Gap of a frustration-free condensate with 3 modes

N bosons with annihilators a, b, c have the Hamiltonian H/N, where H = B₁†B₁ + B₂†B₂ + B₃†B₃ + B₄†B₄ + B₅†B₅ + B₆†B₆ and
B₁ = a² − 2ac
B₂ = ab − ac
B₃ = ab − 2b²
B₄ = ab − 2bc
B₅ = ac − 2bc
B₆ = b² − c²
Bound the least nonzero level Δ as N → ∞.

All bounds are rounded outwards (lower ones down, upper ones up). The percentage width comes from the printed bounds.

H is a sum of positive terms hᵢⱼ, one for each pair of particles. On monomials in the creation operators it acts by differentiation, and is an integer matrix. Two particles: H = [[2,0,−2,0,0,0], [0,3,−1,−4,−2,0], [−4,−1,6,0,−2,0], [0,−2,0,10,0,−2], [0,−2,−2,0,8,0], [0,0,0,−2,0,2]] on a²,ab,ac,b²,bc,c². So a pair term has norm at most 11.508.

Upper bounds. A condensate φ on which every B vanishes has zero energy. Move one boson to an eigenvector of the weighted sum of ∇B∇Bᵀ/|φ|². That state is an eigenstate of H/N up to an error of order 1/√N, so each nonzero eigenvalue x is at least Δ. For example, by amplitudes a:b:c,
2:1:1 has [[7,−4,−10], [−4,16,−8], [−10,−8,28]]/6, x(2x² − 17x + 32) = 0, so Δ ≤ (17 − √33)/4 ≤ 2.8139.

Lower bounds. H² sums products of pair terms that coincide (≥ 0), share one particle (T) or are disjoint (R ≥ 0). If T + tR ≥ κH for n particles and some fixed t, averaging over the n-subsets of N particles gives T + tR(n − 3)/(N − 3) ≥ κH(N − 2)/(n − 2). For large N the left side is at most H², so Δ ≥ κ/(n − 2). For n = 3, κ is the least generalized eigenvalue away from the zero mode. On the class of connected states on which H acts:
a³,a²b,a²c,ab²,abc,ac²,b³,b²c,bc²,c³: H = [[6,0,−4,0,0,0,0,0,0,0], [0,8,−2,−4,−4,0,0,0,0,0], [−12,−2,14,0,−2,−4,0,0,0,0], [0,−4,0,16,−1,−2,−12,−4,0,0], [0,−8,−4,−2,17,−2,0,−8,−4,0], [0,0,−4,−2,−1,14,0,0,−4,0], [0,0,0,−4,0,0,30,0,−2,0], [0,0,0,−4,−4,0,0,26,0,−6], [0,0,0,0,−2,−4,−6,0,18,0], [0,0,0,0,0,0,0,−2,0,6]], T = [[48,4,−48,0,4,16,0,0,0,0], [12,60,−18,−40,−56,16,48,40,16,0], [−144,−18,162,16,−26,−76,0,16,16,0], [0,−40,16,186,2,−34,−396,−120,28,24], [24,−112,−52,4,230,−16,36,−232,−92,24], [48,16,−76,−34,−8,128,48,12,−72,0], [0,16,0,−132,6,16,624,8,−72,0], [0,40,16,−120,−116,12,24,480,8,−120], [0,16,16,28,−46,−72,−216,8,208,0], [0,0,0,8,4,0,0,−40,0,24]], κ = 0.7659
So Δ ≥ 0.765.

Lower bounds on Δ as n grows. Knabe's version uses only the n-particle gap ε and the pair term's norm, and the other columns are κ/(n − 2):
n | largest matrix | gap ε of H ≥ | Knabe (ε − 11.508)/(n − 2) | t = 0 | t = 1 | t = 100 | seconds
3 | 10 | 3.452 | none | 0.765 | 0.765 | 0.765 | 0.02
4 | 15 | 5.762 | none | 1.07 | 1.31 | 2.713 | 0.03
5 | 21 | 8.213 | none | 1.21 | 1.56 | 2.767 | 0.03
7 | 36 | 13.44 | 0.3864 | 1.35 | 1.85 | 2.791 | 0.03
10 | 66 | 21.7 | 1.274 | 1.44 | 2.09 | 2.801 | 0.05
15 | 136 | 35.73 | 1.86 | 1.51 | 2.31 | 2.8068 | 0.09
25 | 351 | 63.9 | 2.27 | 1.56 | 2.51 | 2.8100 | 0.7

So 2.8100 ≤ Δ ≤ 2.8139, a width of 0.14% of the upper bound. A worst state (uncertified) at n = 25, t = 100 has mean composition 65:19:16%, against 67:17:17% (100% in all before rounding) for the best condensate above.